7 repelling beads joined by 10 springs

Classical beads a to g move in three dimensions. Each of the springs ab, ae, bc, bf, cd, cf, cg, de, df, ef has the energy r²/2, and each of the 21 pairs of beads adds 1/r, r being their distance. Springs can cross. Enclose the lowest energy E₀.

Bounds are rounded outwards (lower ones down, upper ones up), the best c down, and energies in other dimensions up. Gaps come from the printed bounds.

For any w > 0, 1/r ≥ m(w) − wr²/2 with m = (3/2)w^(1/3), and equality at w = 1/r³. Giving each pair a weight w leaves Σ m(w) plus a quadratic form in the positions, with the matrix Ω = L − L(w), where L is the springs' graph Laplacian and L(w) that of the weights. So Ω ⪰ 0 proves E₀ ≥ Σ m(w).

Equal weights. The degrees are 2, 3, 4, 3, 3, 4, 1, and det(λ − L) = λ(λ² − 8λ + 14)(λ⁴ − 12λ³ + 48λ² − 72λ + 33). Its lowest nonzero root, 0.8247, must cover the eigenvalue 7w of L(w), so w = 0.1178 (rounded down) and E₀ ≥ 15.44.

Paths. There are 10, 9, 2 pairs at graph distances D = 1, 2, 3. Try w = c/D³. By Cauchy–Schwarz a pair's r² is at most D times the sum of r² along a shortest path, so it loads each spring there by c/D², shared equally among such paths. The loads, divided by c, are
cg: 1 + 3/4 + 2/9 = 1.9722
bc: 1 + (5/2)/4 + 1/9 = 1.7361
ab: 1 + 2/4 + 1/9 = 1.6111
cd: 1 + 2/4 + (1/2)/9 = 1.5556
ae: 1 + 2/4 = 1.5
cf de ef: 1 + (3/2)/4 + (1/2)/9 = 1.4306
bf: 1 + (3/2)/4 = 1.375
df: 1 + (1/2)/4 = 1.125
Loads up to 1 keep Ω ⪰ 0, so c ≈ 0.5070. The unrounded c gives m ≈ 1.1961, 0.5981, 0.3987 and E₀ ≥ 18.14. Testing Ω directly allows c = 0.6064, for 19.25.

Free weights. E is convex in the Gram matrix of the beads, so its minimum in 6 dimensions is easy to find, and its unrounded distances give the best w, here rounded down.
pairs | D | r | w | m
ab | 1 | 1.236 | 0.53 | 1.213901
ae | 1 | 1.208 | 0.567 | 1.241516
bc | 1 | 1.292 | 0.463 | 1.160428
bf | 1 | 1.065 | 0.827 | 1.407969
cd | 1 | 1.261 | 0.498 | 1.188961
cf | 1 | 1.063 | 0.833 | 1.411366
cg | 1 | 1.288 | 0.468 | 1.164590
de | 1 | 1.189 | 0.595 | 1.261625
df | 1 | 0.959 | 1.13 | 1.562371
ef | 1 | 1.105 | 0.741 | 1.357367
ac | 2 | 2.312 | 0.0808 | 0.648478
ad | 2 | 2.133 | 0.103 | 0.703132
af | 2 | 1.620 | 0.235 | 0.925651
bd | 2 | 1.786 | 0.175 | 0.839017
be | 2 | 1.602 | 0.243 | 0.936038
bg | 2 | 2.392 | 0.0731 | 0.627187
ce | 2 | 1.977 | 0.129 | 0.757916
dg | 2 | 2.351 | 0.0769 | 0.637872
fg | 2 | 2.315 | 0.0806 | 0.647942
ag | 3 | 3.533 | 0.0226 | 0.424093
eg | 3 | 3.250 | 0.0291 | 0.461377
Ω has the diagonal 0.462, 0.689, 1.528, 0.422, 0.696, 0.153, 0.25, and exact elimination finds only the positive pivots 0.462, 0.210, 0.531, 0.01, 0.003, 0.0009. So E₀ ≥ 20.5787. Weights of 14 digits (<0.01 s) give 20.585415, and with the best of 150 descents in 3D,
20.585415 ≤ E₀ ≤ 20.585416.

Relative to the upper bound, the gap is 25% with equal weights, 12% with paths, 6.5% with the best c and under 0.0001% with free weights. The relaxed optimum spans 3 dimensions (numerically), with Σx² = 8.26, 2.29, 0.234 along its principal axes. The best energies found in 1D (23.6585) and in 2D (20.6249) obey the same bound.